Frustrating spins 1 and 3/2 on a centred octahedron

Sites 1…6 have spin s = 3/2; site 7 has spin s = 1. H = Σ J Sᵢ·Sⱼ over 18 bonds:
J = 4 on 1–7, 2–7, 3–7
J = 1 on 1–4, 1–5, 2–5, 2–6, 3–4, 3–6
J = x on 1–2, 1–3, 2–3, 4–5, 4–6, 4–7, 5–6, 5–7, 6–7
As x rises from 0, bound the first point x* at which the ground state's total spin changes.

Bounds are rounded outwards (lower ones down, upper ones up), and the intercepts and slopes of the states' lines are rounded up. Percentages come from the printed bounds.

Write H = A + xB. For x ≤ 0, Lieb–Mattis applies to the sublattices {1,2,3} and {4,5,6,7}, of spins 3×3/2 = 9/2 and 3×3/2 + 1 = 11/2, so S = 1. Let E be the lowest energy with S = 1, and F that of the other 10 sectors. Certified diagonalization (<0.1 s) gives, at x = 0:
S | multiplets | energy ≥ | slope ⟨B⟩ ≤
0 | 90 | −35.531 | 11.877
1 | 244 | −38.226 | 17.363
2 | 330 | −36.592 | 17.128
3 | 336 | −34.141 | 16.756
4 | 280 | −30.872 | 16.217
The 6 sectors left out have energy ≥ −26.783.

Split B into solvable pieces, with S(…) summing spins:
  0.5 S(4,5,6,7)² ≥ 0.5×(1/2)×(3/2) = 0.375
  0.5 S(1,2,3)² ≥ 0.5×(1/2)×(3/2) = 0.375
Subtract the squares' s(s+1) terms, 3×3.75 + 0.5×2 = 12.25. So B ≥ 0.375 + 0.375 − 12.25 = −11.5. By Weyl, F ≥ −36.592 − 11.5x while E's state at x = 0 gives E ≤ −38.225 + 17.363x, so x* ≥ 1.633/28.863 ≥ 0.0565.

E and F are concave, so they lie above their chords and below their states' lines ⟨A⟩ + x⟨B⟩. The spin holds while one of E's lines is under F's chords, and has changed once one of F's lines is under E's chords. A coarse scan first finds the spin changed at x = 0.5, so start there.
x = 0.5: E ≥ −29.788 with line −37.769 + 15.966x, and F ≥ −29.836 (S = 0) with line −35.108 + 10.548x.
  −37.769 + 15.966x minus F's chord is −1.177 at 0 and 0.05 at 0.5, so x* ≥ 0.5×1.177/1.227 ≥ 0.479.
  −35.108 + 10.548x minus E's chord is 3.118 at 0 and −0.046 at 0.5, so x* ≤ 0.5×3.118/3.164 ≤ 0.493.
x = 0.49: E ≥ −29.9474 with line −37.8029 + 16.0317x, and F ≥ −29.9409 (S = 0) with line −35.1372 + 10.605x.
  [0, 0.49] is safe: at worst, at 0.49, −29.947 < −29.941.
  −37.8029 + 16.0317x minus F's chord is −0.006467 at 0.49 and 0.04895 at 0.5, so x* ≥ 0.49 + 0.01×0.006467/0.055417 ≥ 0.4911.
  −35.1372 + 10.605x minus E's chord is 0.00665 at 0.49 and −0.0467 at 0.5, so x* ≤ 0.49 + 0.01×0.00665/0.05335 ≤ 0.4913.

So 0.4911 ≤ x* ≤ 0.4913. The width is 0.041% of the lower end, and Weyl's bound reached 12% of that end. To first order in x, S = 0 would cross at (−35.531 + 38.226)/(17.363 − 11.877) ≈ 0.491. Classical spins start to cant near 0.462. Further diagonalization finds a ground state with S = 0 at x = 0.493 and 0.5; S = 1 at x = 1 and 1.5; S = 0 at x = 2, 3, 5 and 10.